Two equal rooms joined by two doors

The hard box 0 < x < 18, 0 < y < 11 has a thin hard wall at x = 9, open for 1 < y < 3 and 4 < y < 10. Bound the lowest levels of the continuum −∇².

Bounds, including those on the lowest level's shift, are rounded outwards (lower ones down, upper ones up). Gaps and the shift come from the printed numbers.

Without the wall, the first levels are 445π²/39204 = 0.1120 and 202π²/9801 = 0.20341. With the doors shut, the first is 202π²/9801 = 0.20341. At energy E, the mode sin qy with q = mπ/11 has κ = √(q² − E), and with unit value at the wall and zero at both ends, its slope drops there by D = 2κ coth 9κ.

Weinstein's method lowers the levels by relaxing ψ = 0 on the wall to the single condition ∫gψ dy = 0. Take g = 1 on (0, 0.75), 3 on (0.75, 1), 7 on (3, 3.25), 4 on (3.25, 3.75), 12 on (3.75, 4), 7 on (10, 10.25) and 1 on (10.25, 11), so that G = ∫g sin qy dy = [1 + 2 cos(3q/4) − 3 cos(q) + 7 cos(3q) − 3 cos(13q/4) + 8 cos(15q/4) − 12 cos(4q) + 7 cos(10q) − 6 cos(41q/4) − cos(11q)]/q. At E = 0.146:

m | κ | D | G | G²/D ≤
1 | 0.25384i | −0.4397 | 6.504 | −96.20
2 | 0.4246 | 0.8500 | 5.442 | 34.85
3 | 0.7669 | 1.534 | 2.699 | 4.75
4 | 1.0766 | 2.153 | −5.923 | 16.30
5 | 1.376 | 2.752 | −2.510 | 2.29
6 | 1.6705 | 3.341 | −1.886 | 1.07
7 | 1.9623 | 3.925 | 7.510 | 14.37
8 | 2.2526 | 4.505 | 3.881 | 3.35
9 | 2.542 | 5.084 | 3.926 | 3.04
10 | 2.8303 | 5.661 | −3.687 | 2.41

The later terms add at most 9.94, for a total of at most −3.83. A negative total means that the constraint removes the one level below E, so λ₁ ≥ 0.146. From above, let ψ solve −∇²ψ = Eψ in each room. Across the doors it is piecewise linear, with 0 at the ends and 1 at 1.5, 1 at 2, 1 at 2.5, 4 at 4.5, 6 at 7 and 2 at 9.5. Its transform is F = [−2 sin(q) + 2 sin(3q/2) + 2 sin(5q/2) − 2 sin(3q) − 8 sin(4q) + 36/5 sin(9q/2) + 12/5 sin(7q) + 12/5 sin(19q/2) − 4 sin(10q)]/q². At E = 0.151:

m | κ | D | F | F²D ≤
1 | 0.2635i | −0.5434 | 21.456 | −250.1
2 | 0.41865 | 0.8382 | −9.772 | 80.1
3 | 0.7636 | 1.527 | −3.881 | 23.0
4 | 1.0743 | 2.149 | 4.8235 | 50.0
5 | 1.374 | 2.748 | 1.375 | 5.2
6 | 1.669 | 3.338 | 1.113 | 4.2
7 | 1.961 | 3.922 | −2.187 | 18.8
8 | 2.2515 | 4.503 | −1.707 | 13.2
9 | 2.541 | 5.082 | −1.460 | 10.9
10 | 2.8294 | 5.659 | 1.522 | 13.2

The later terms add at most 30.7, for a total of at most −0.8. This has the sign of ∫|∇ψ|² − Eψ², so λ₁ ≤ 0.151. With several functions of each kind the sums become matrices, whose negative eigenvalues count the levels. The first row below starts afresh, with a constant g on each piece of wall and a single hat function in each door, and later rows subdivide these, most finely near the wall's tips. Levels that the first row already fixes to within 0.05% are left out.

functions g, ψ | λ₁ | λ₃ | λ₄ | λ₅ | λ₁'s gap/shift | time
3, 2 | 0.145 to 0.160 | 0.364 to 0.382 | 0.4386 to 0.4482 | 0.448 to 0.464 | 27% | 0.2 s
10, 10 | 0.1469 to 0.1498 | 0.3674 to 0.3712 | 0.4409 to 0.4462 | 0.4481 to 0.4482 | 5.2% | 0.2 s
20, 20 | 0.14761 to 0.14818 | 0.3680 to 0.3689 | 0.4421 to 0.4432 | 0.4481 to 0.4482 | 1.0% | 0.3 s
44, 42 | 0.147808 to 0.147868 | 0.3682 to 0.3684 | 0.4425 to 0.4427 | 0.4481 to 0.4482 | 0.11% | 0.9 s

The shift of λ₁ from the shut room is 0.05554 to 0.05561, and the table divides by the first. This shift is also the splitting from the lowest odd state, since that ignores the doors.